A one-dimensional mixture of two Bose gases with contact repulsion

Spinless particles fill an infinite line, with ħ = 1, total density 1 and pair potentials λc δ(x − x′). We bound the ground-state energy per particle, E, at λ = 0.02, 0.2, 0.5 and 2.

Species | Density | Mass | c with A | c with B
A (boson) | 0.4 | 1 | 4 | 4
B (boson) | 0.6 | 1 | 4 | 6

Bounds on E and e(γ) are rounded outwards (lower ones down, upper ones up). Gaps come from the printed numbers.

A Lieb–Liniger gas of density n, inverse mass μ and coupling g has the energy density μn³e(γ)/2, with γ = g/(μn). Here e rises from γ at weak coupling to π²/3, and is enclosed from its integral equation, at the unrounded γ. The lowest state of any symmetry is bosonic, so this is a lower bound for any set of species that share μ and g. Split H into such pieces, where the μ's of those that hold a species add to at most its 1/mass, and the g's of those that hold a pair to at most its λc. The pieces' energies add to a lower bound.

λ | Piece | n | μ | g | γ | e(γ) ≥ | Energy
0.02 | AB | 1 | 0.78 | 0.08 | 0.103 | 0.08930 | 0.034827
0.02 | B | 0.6 | 0.22 | 0.04 | 0.303 | 0.2381 | 0.005657
So E ≥ 0.04048.
0.2 | AB | 1 | 0.81 | 0.8 | 0.988 | 0.63308 | 0.25640
0.2 | B | 0.6 | 0.19 | 0.4 | 3.51 | 1.4773 | 0.03031
So E ≥ 0.2867.
0.5 | AB | 1 | 0.88 | 2 | 2.27 | 1.141 | 0.5020
0.5 | B | 0.6 | 0.12 | 1 | 13.9 | 2.526 | 0.0327
So E ≥ 0.534.
2 | AB | 1 | 1 | 8 | 8.00 | 2.146 | 1.0730
So E ≥ 1.073. Unused coupling: BB 4.

From above, a group of species shares one Lieb–Liniger wavefunction, with μ averaged over its particles and g over its pairs. Groups that overlap are independent, and add the mean field λc n n′ for each two of their species.

λ | Group | n | μ | g | γ | e(γ) ≤ | Energy
0.02 | AB | 1 | 1 | 0.0944 | 0.0944 | 0.08267 | 0.041335
So E ≤ 0.04134.
0.2 | AB | 1 | 1 | 0.944 | 0.944 | 0.6115 | 0.30575
So E ≤ 0.3058.
0.5 | AB | 1 | 1 | 2.36 | 2.36 | 1.170 | 0.5850
So E ≤ 0.585.
2 | AB | 1 | 1 | 9.44 | 9.44 | 2.270 | 1.1350
So E ≤ 1.135.

Method | λ = 0.02 | λ = 0.2 | λ = 0.5 | λ = 2
E ≥, pieces of one species (0.02 s per λ) | 0.02304 | 0.1470 | 0.247 | 0.381
E ≥, pieces of up to two species (0.02 s) | 0.04048 | 0.2867 | 0.534 | 1.073
E ≤, all independent | 0.04225 | 0.3391 | 0.728 | 2.302
E ≤, one group | 0.04134 | 0.3058 | 0.585 | 1.135
E ≤, all apart | 0.04475 | 0.3248 | 0.612 | 1.157
E ≤, best grouping | 0.04134 | 0.3058 | 0.585 | 1.135
best gap/upper bound | 2.1% | 6.2% | 8.7% | 5.5%